Two-mode Dicke model of 20 + 5 qubits

Qubits with Pauli matrices X, Y, Z form groups of N = 20 and 5, and Σₛ sums over group s. They couple to two untruncated modes through q = a + a†, q′ = b + b† and yₛ = ΣₛXᵢ/√Nₛ. In units of a's quantum,
H = a†a + b†b + 0.125Σ₁Zᵢ + 0.25Σ₂Zᵢ + 0.25qy₁ + 0.3qy₂ − 0.3q′y₁ + 0.2q′y₂.
Enclose the ground energy E over all spin sectors, and ⟨q²⟩.

Bounds are rounded outwards (lower ones down, upper ones up), and product states' energies are rounded up. Gaps come from the printed numbers.

With |A|² = A†A, a†a = |a − a†|²/4 + q²/4 − 1/2, so the commuting coordinates x = (q, q′, y₁, y₂) have the potential xᵀKx/4, with K = [1, 0, 0.5, 0.6; 0, 1, −0.6, 0.4; 0.5, −0.6, 0, 0; 0.6, 0.4, 0, 0]. The qubits' splittings are Δ = 0.25, 0.5. If each group were an oscillator (Holstein–Primakoff), the squared frequencies would be the eigenvalues of diag(1, 1, 0.25, 0.5)(K + diag(0, 0, 0.25, 0.5)), so z⁴ − 2.3125z³ + 1.228125z² + 0.123125z + 0.00045 = 0 and z ≈ −0.0825, −0.00380, 1.14, 1.26. A negative root means that ⟨X⟩ = 0 is unstable at large N, so there is no estimate. A product state with ⟨X⟩ = 0.918, 0.68, and each mode in its best Gaussian state, gives E ≤ −4.9661. Ritz's method on 18240 permutation-symmetric states about it gives E ≤ −5.0400, a gain of C ≈ 0.0739.

From below, subtract |A|²/4 for one operator A on each mode and each qubit, as if the ground state were a Gaussian in x.
For a: A = (a − a†) + 0.969q − 0.015q′ + 0.524y₁ + 0.477y₂. Its commutator leaves (0.969 − 1)/2 = −0.0155.
For b: A = (b − b†) − 0.015q + 0.984q′ − 0.576y₁ + 0.314y₂. Its commutator leaves (0.984 − 1)/2 = −0.008.
For a qubit of group 1: A = −icY + 0.794(X − y₁/√20) + (0.075q − 0.082q′ + 0.109y₁ − 0.031y₂)/√20. Its own X has the weight 0.794 + (0.109 − 0.794)/20 = 0.75975, so c = 0.25/0.75975 ≈ 0.32906 makes the commutator supply 0.125Z. In the sum over the group, Σ(X − y/√N)² = N − y² and its cross terms cancel, so the group costs 20(c² + 0.794²)/4 ≤ 3.6936.
For a qubit of group 2: A = −icY + 0.845(X − y₂/√5) + (0.233q + 0.154q′ − 0.106y₁ + 0.62y₂)/√5. Its own X has the weight 0.845 + (0.62 − 0.845)/5 = 0.8, so c = 0.5/0.8 ≈ 0.62500, and the cost is 5(c² + 0.845²)/4 ≤ 1.3809.
Let W's rows be the linear forms in x that end each A. What is left of K is
K + diag(0, 0, 0.794², 0.845²) − WᵀW = [0.0009, −0.000437, 0.000127, 0.000362; −0.000437, 0.001079, −0.000094, 0.000157; 0.000127, −0.000094, 0.000967, 0.000015; 0.000362, 0.000157, 0.000015, 0.002539].
That is positive semidefinite, with the nonzero pivots 9.0e-4, 8.7e-4, 9.5e-4, 0.0023, so E ≥ −0.0155 − 0.008 − 3.6936 − 1.3809 = −5.098.

With more digits, and with parts of W left out:
restriction | lower bound | gap/C | time
no x in the modes' A (adiabatic) | −5.967 | 13 | 10 ms
W diagonal | −6.113 | 15 | 20 ms
no q or q′ in the qubits' A | −5.120 | 1.1 | 20 ms
no y in the modes' A | −5.672 | 8.6 | 20 ms
no restriction | −5.0893 | 0.67 | 20 ms

Re-optimized squares give H + 0.05q² ≥ −4.7597 and H − 0.05q² ≥ −5.7171. Subtracting E ≤ −5.04 and dividing shows 5.606 ≤ ⟨q²⟩ ≤ 13.542 in the ground state, where a's vacuum has 1.

With one thing changed, and C taken afresh in each row:
change | product state's ⟨X⟩ | its energy | oscillator estimate | E | gap/C
mode–qubit couplings × 0.25 | 0, 0 | −3.7500000 | −3.7635243 | [−3.7634873, −3.7634824] | 3.6e-4
× 0.5 | 0, 0 | −3.75000 | −3.81258 | [−3.81144, −3.81124] | 0.0033
× 0.75 | 0.696, 0.214 | −3.889 | unstable | [−4.029, −3.996] | 0.31
× 1.5 | 0.985, 0.939 | −9.433 | unstable | [−9.504, −9.454] | 2.4
× 2 | 0.995, 0.981 | −16.2439 | unstable | [−16.2863, −16.2519] | 4.3
each N × 4 | 0.918, 0.68 | −19.864 | unstable | [−19.985, −19.930] | 0.83
each N × 20 | 0.918, 0.68 | −99.322 | unstable | [−99.442, −99.386] | 0.88